The mixture A₂₀B₂ in a two-dimensional trap, with Gaussian forces

20 bosons A of mass 6 and two bosons B of mass 1 move in ℝ², each with p²/2m + ½mx² (ħ = ω = 1). A pair at distance r has V = 0.2 exp(−r²/4) for AA, V = 0.4 exp(−r²/4) for AB and V = 0 for BB. E is the ground-state energy.

Bounds, including those on the pairs' levels, are rounded outwards (lower ones down, upper ones up). The gap and its percentage come from the printed numbers.

The total mass is 120 + 2 = 122. Post's identity makes H − 1 a sum of pair terms ½wp² + ½kr² + V, with k = mm′/122 and w = (m + m′)²/(122mm′). Bazley's projection certifies their levels.
pair | number | k | w | √(wk) | first order | level ≥
AA | 190 | 18/61 | 2/61 | 0.09836 | 0.0984 + 0.1846 | 0.2817
AB | 40 | 3/61 | 49/732 | 0.05738 | 0.0574 + 0.3097 | 0.2798
BB | 1 | 1/122 | 2/61 | 0.01639 | 0.0164 + 0 | 0.0163
So E ≥ 1 + 190 × 0.2817 + 40 × 0.2798 + 0.0163 = 65.7313.

The internal kinetic energy of A₂₀ and B₂ can be reshared, since any normalized mix of pᵢ − P/N, pⱼ − P′/N′ and two species' relative momentum is conjugate to r, with P and P′ their total momenta. A share s from N bosons of total mass M gives like pairs w = 4s/M, and n unlike pairs √w = Σ√(s(N − 1)²/Mn) + √((M + M′)²/122MM′n). A gives 0.99 (was 60/61) to AA and 0.01 (was 1/61) to AB; B gives 0.964 (was 60/61) to AB and 0.036 (was 1/61) to BB (0.28 s to optimize).
pair | w, rounded down | √(wk) | first order | level ≥
AA | 0.99 × 1/30 ≥ 0.033000 | 0.09868 | 0.0987 + 0.1846 | 0.2820
AB | [√(0.01 × 361/4800) + √(0.964 × 1/80) + √(61/4800)]² ≥ 0.062463 | 0.05543 | 0.0554 + 0.3121 | 0.2785
BB | 0.036 × 2 ≥ 0.072000 | 0.02429 | 0.0243 + 0 | 0.0242
Now E ≥ 1 + 190 × 0.2820 + 40 × 0.2785 + 0.0242 = 65.7442.

From above take exp(−½Σar²), with a = 0.25 for AA, 0.011 for AB and 0.018 for BB. A pair has ⟨r²⟩ = R and ⟨exp(−r²/4)⟩ = (1 + R/4)^(−1), where R is its resistance in a network of conductances a. Modes within A have stiffness 20 × 0.25 + 2 × 0.011 = 5.022 and within B have stiffness 20 × 0.011 + 2 × 0.018 = 0.256. Energies are rounded up.
pair | R | (1/2)a(1/m + 1/m′) | (1/2)kR | ⟨V⟩ | all such pairs
AA | 2/5.022 ≈ 0.3982 | 0.04167 | 0.05876 | 0.18190 | 53.64270
AB | (19/20)/5.022 + (1/2)/0.256 + 1/0.4400 ≈ 4.415 | 0.00642 | 0.10857 | 0.19014 | 12.20520
BB | 2/0.256 ≈ 7.8125 | 0.01800 | 0.03202 | 0 | 0.05002
With the centre of mass, E ≤ 66.8980.

So 65.7442 ≤ E ≤ 66.8980. The gap 1.1538 is 2.7% of the trial state's Σ|⟨V⟩| = 42.2, and resharing gained little. Gaussians of the unrounded widths overshoot the reshared levels by totals of 0.0174 for AA, 1.0914 for AB and 0.0124 for BB, leaving 0.0326 for the trial state's extra kinetic energy and rounding.

Changing only AB gives:
V for AB | A's share to AB | Post | reshared | upper
−0.4 exp(−r²/4) | 0.084 | 43.439 | 43.680 | 43.707
0.2 exp(−r²/4) | 0.005 | 62.355 | 62.387 | 62.509
0.8 exp(−r²/4) | 0.02 | 68.963 | 68.973 | 73.374